A one-dimensional mixture of three Bose gases and one Fermi gas with contact repulsion

Spinless particles fill an infinite line, with ħ = 1, total density 1 and pair potentials λc δ(x − x′). We bound the ground-state energy per particle, E, at λ = 0.02, 0.1, 1 and 2.

Species | Density | Mass | c with A | c with B | c with C | c with D
A (boson) | 0.3 | 1 | 2 | 1 | 1 | 0
B (boson) | 0.3 | 1 | 1 | 2 | 1 | 0
C (boson) | 0.1 | 1 | 1 | 1 | 4 | 3
D (fermion) | 0.3 | 1 | 0 | 0 | 3 | –

Bounds on E and e(γ) are rounded outwards (lower ones down, upper ones up). Gaps come from the printed numbers.

A Lieb–Liniger gas of density n, inverse mass μ and coupling g has the energy density μn³e(γ)/2, with γ = g/(μn). Here e rises from γ at weak coupling to π²/3, and is enclosed from its integral equation, at the unrounded γ. The lowest state of any symmetry is bosonic, so this is a lower bound for any set of species that share μ and g. Split H into such pieces, where the μ's of those that hold a species add to at most its 1/mass, and the g's of those that hold a pair to at most its λc. The pieces' energies add to a lower bound. Like fermions never meet, so their coupling counts as ∞.

λ | Piece | n | μ | g | γ | e(γ) ≥ | Energy
0.02 | ABC | 0.7 | 0.61 | 0.02 | 0.0468 | 0.042678 | 0.004465
0.02 | CD | 0.4 | 0.019 | 0.06 | 7.89 | 2.1361 | 0.001299
0.02 | A | 0.3 | 0.39 | 0.02 | 0.171 | 0.14283 | 0.000752
0.02 | B | 0.3 | 0.39 | 0.02 | 0.171 | 0.14283 | 0.000752
0.02 | D | 0.3 | 0.981 | ∞ | ∞ | 3.2898 | 0.043568
So E ≥ 0.05083.
0.1 | ABC | 0.7 | 0.63 | 0.1 | 0.227 | 0.1842 | 0.01990
0.1 | CD | 0.4 | 0.094 | 0.3 | 7.98 | 2.144 | 0.00645
0.1 | A | 0.3 | 0.37 | 0.1 | 0.901 | 0.5896 | 0.00295
0.1 | B | 0.3 | 0.37 | 0.1 | 0.901 | 0.5896 | 0.00295
0.1 | D | 0.3 | 0.906 | ∞ | ∞ | 3.289 | 0.04023
So E ≥ 0.0724.
1 | ABC | 0.7 | 0.64 | 1 | 2.23 | 1.128 | 0.1238
1 | CD | 0.4 | 0.359 | 3 | 20.9 | 2.744 | 0.0315
1 | A | 0.3 | 0.36 | 1 | 9.26 | 2.255 | 0.0110
1 | B | 0.3 | 0.36 | 1 | 9.26 | 2.255 | 0.0110
1 | D | 0.3 | 0.641 | ∞ | ∞ | 3.289 | 0.0285
So E ≥ 0.205.
2 | ABC | 0.7 | 0.79 | 2 | 3.62 | 1.501 | 0.2034
2 | CD | 0.4 | 0.21 | 6 | 71.4 | 3.113 | 0.0209
2 | A | 0.3 | 0.21 | 2 | 31.7 | 2.913 | 0.0083
2 | B | 0.3 | 0.21 | 2 | 31.7 | 2.913 | 0.0083
2 | D | 0.3 | 0.79 | ∞ | ∞ | 3.289 | 0.0351
So E ≥ 0.276.

From above, a group of species shares one Lieb–Liniger wavefunction, with μ averaged over its particles and g over its pairs. Groups that overlap are independent, and add the mean field λc n n′ for each two of their species. Separate domains divide the line; n is then the density inside one, and its energy is weighted by its share.

λ | Group | Domain (share) | n | μ | g | γ | e(γ) ≤ | Energy
0.02 | A | 1 (1) | 0.3 | 1 | 0.04 | 0.133 | 0.1139 | 0.001538
0.02 | B | 1 (1) | 0.3 | 1 | 0.04 | 0.133 | 0.1139 | 0.001538
0.02 | C | 1 (1) | 0.1 | 1 | 0.08 | 0.800 | 0.5372 | 0.000269
0.02 | D | 1 (1) | 0.3 | 1 | ∞ | ∞ | 3.290 | 0.044415
Mean field adds 0.004800, so E ≤ 0.05256.
0.1 | A | 1 (1) | 0.3 | 1 | 0.2 | 0.667 | 0.4641 | 0.00627
0.1 | B | 1 (1) | 0.3 | 1 | 0.2 | 0.667 | 0.4641 | 0.00627
0.1 | C | 1 (1) | 0.1 | 1 | 0.4 | 4.00 | 1.585 | 0.00079
0.1 | D | 1 (1) | 0.3 | 1 | ∞ | ∞ | 3.290 | 0.04442
Mean field adds 0.02400, so E ≤ 0.0818.
1 | AB | 1 (0.84) | 5/7 | 1 | 1.5 | 2.10 | 1.085 | 0.1661
1 | D | 1 (0.84) | 5/14 | 1 | ∞ | ∞ | 3.290 | 0.0629
1 | C | 2 (0.16) | 0.625 | 1 | 4 | 6.40 | 1.972 | 0.0385
So E ≤ 0.268.
2 | AB | 1 (0.85) | 12/17 | 1 | 3 | 4.25 | 1.635 | 0.2444
2 | D | 1 (0.85) | 6/17 | 1 | ∞ | ∞ | 3.290 | 0.0615
2 | C | 2 (0.15) | 2/3 | 1 | 8 | 12.0 | 2.435 | 0.0541
So E ≤ 0.360.

Method | λ = 0.02 | λ = 0.1 | λ = 1 | λ = 2
E ≥, pieces of one species (0.03 s per λ) | 0.04775 | 0.0577 | 0.100 | 0.113
E ≥, pieces of up to two species (0.07 s) | 0.05072 | 0.0715 | 0.189 | 0.244
E ≥, pieces of up to three species (0.09 s) | 0.05083 | 0.0724 | 0.205 | 0.276
E ≥, pieces of up to four species (0.09 s) | 0.05083 | 0.0724 | 0.205 | 0.276
E ≤, all independent | 0.05256 | 0.0818 | 0.341 | 0.594
E ≤, one group | 1.64494 | 1.6450 | 1.645 | 1.645
E ≤, all apart | 0.12039 | 0.2393 | 0.754 | 1.002
E ≤, best grouping | 0.05256 | 0.0818 | 0.268 | 0.360
best gap/upper bound | 3.3% | 11% | 24% | 23%